Magnetization steps of spins 1 on a ring of 3 diamonds

All 9 sites have spin s = 1. H = Σ J Sᵢ·Sⱼ over 15 bonds:
J = 1 on 1–2, 1–3, 1–8, 1–9, 2–3, 2–4, 3–4, 4–5, 4–6, 5–6, 5–7, 6–7, 7–8, 7–9, 8–9
Bound the lowest energy E(S) of each total spin. With M the total Sᶻ, which M are provably the ground state's in H − hM?

Bounds on E(S) are rounded outwards (lower ones down, upper ones up). Gaps, steps and percentages come from the printed numbers.

The polarized state has E(9) = 15×1 = 15. A magnon Σ uᵢS⁻ᵢ lowers this by ε if εuᵢ = Σⱼ J sⱼ(uᵢ − uⱼ). Here Σⱼ J sⱼ is 4 on {1,4,7} and 3 on {2,3,5,6,8,9}, which leads to ε(ε − 4)³(ε − 6)(ε² − 6ε + 6)² = 0. The largest ε is 6. With each spin split into 2s spins 1/2, magnons are bosons whose hard cores and SᶻSᶻ repulsion (J > 0) only raise the energy, so E(9 − k) ≥ 15 − 6k, and ε is the saturation field. A mode with this ε has u = 2 on {1,4,7} and −1 on {2,3,5,6,8,9}.

For S = 3, split H − M into solvable pieces, whose minima add up to a lower bound. S(A) sums the spins on the sites A, and a ⊗ b → c gives the sizes of two spins and of their sum. M′ is a piece's own M:
  0.5 S₁·S(2,3,8,9) is least at 1 ⊗ 4 → 3: 0.5×(−5) = −2.5; likewise S₄·S(2,3,5,6) and S₇·S(5,6,8,9)
  0.25 S(1,2,3)² − 0.5M′ is least at spin 0: 0.25×0 − 0.5×0 = 0; likewise S(1,8,9)², S(2,3,4)², S(4,5,6)², S(5,6,7)² and S(7,8,9)²
Bonds in several pieces get their full J: 2×0.5 = 1 on 1–2, 2–3 (and bonds equivalent by symmetry). The pieces' fields total 2×0.5 = 1 on every site. Subtract the squares' s(s+1) terms, 9. The sum is −3×2.5 − 9 = −16.5, so at M = S, E(S) ≥ −16.5 + S.

A moment bound minimizes ⟨H⟩ requiring only ⟨O†O⟩ ≥ 0 for spin polynomials O of a given degree (at degree 3, scalars and vectors on connected sites), and that S² acts as S(S+1) in the moments used. From degree 2 it also uses two facts about a sector's lowest state: ⟨[H, Sᵢ·Sⱼ×Sₖ]⟩ = 0, and ⟨[O, [H, O]]⟩ ≥ 0 for O = Σ c Sᵢ·Sⱼ. At S = 3 the sizes are 5 (<0.1 s), 52 (<0.1 s) and 177 (<0.1 s) moments. Certified bounds on E(S), with the pieces retuned for each S:
S | multiplets | magnons ≥ | pieces ≥ | degree 1 ≥ | degree 2 ≥ | degree 3 ≥ | trial ≤
8 | 8 | 9.000 | 9.000 | −0.001 | 8.837 | 8.999 | 9.000
7 | 36 | 3.000 | 3.000 | −5.334 | 3.349 | 3.529 | 3.549
6 | 111 | −3.000 | −3.000 | −10.001 | −1.464 | −1.293 | −1.260
5 | 258 | −9.000 | −7.000 | −14.001 | −5.600 | −5.457 | −5.425
4 | 468 | −15.000 | −11.000 | −17.334 | −9.052 | −8.953 | −8.930
3 | 672 | −21.000 | −13.500 | −17.899 | −11.779 | −11.751 | −11.747
2 | 750 | −27.000 | −14.500 | −17.465 | −12.115 | −11.850 | −11.713
1 | 603 | −33.000 | −15.500 | −16.667 | −12.073 | −11.812 | −11.662
0 | 232 | −39.000 | −16.500 | −15.001 | −11.672 | −11.623 | −11.617

Relative to the spectrum's width, about 15 + 11.747 = 26.747, the worst gaps to the trial energies are 102% for magnons (at S = 0), 18% for pieces (at S = 0), 34% for degree 1 (at S = 8), 1.5% for degree 2 (at S = 1) and 0.56% for degree 3 (at S = 1).

M = S is lowest wherever its trial energy − hS is below the lower bound − hS′ of every other spin S′. That proves these steps below saturation:
  M = 3 between h = −11.747 + 11.85 = 0.103 and −8.953 + 11.747 = 2.794
  M = 4 between h = −8.93 + 11.751 = 2.821 and −5.457 + 8.93 = 3.473
  M = 5 between h = −5.425 + 8.953 = 3.528 and −1.293 + 5.425 = 4.132
  M = 6 between h = −1.26 + 5.457 = 4.197 and 3.529 + 1.26 = 4.789
  M = 7 between h = 3.549 + 1.293 = 4.842 and 9 − 3.549 = 5.451
  M = 8 between h = 9 − 3.529 = 5.471 and 15 − 9 = 6
The widest of these, at 1/3 of the full M, spans 45% of the saturation field. With the upper and lower bounds swapped, the same test shows that S = 0 is never lowest at any h ≥ 0. The table leaves M = 1 and 2 undecided.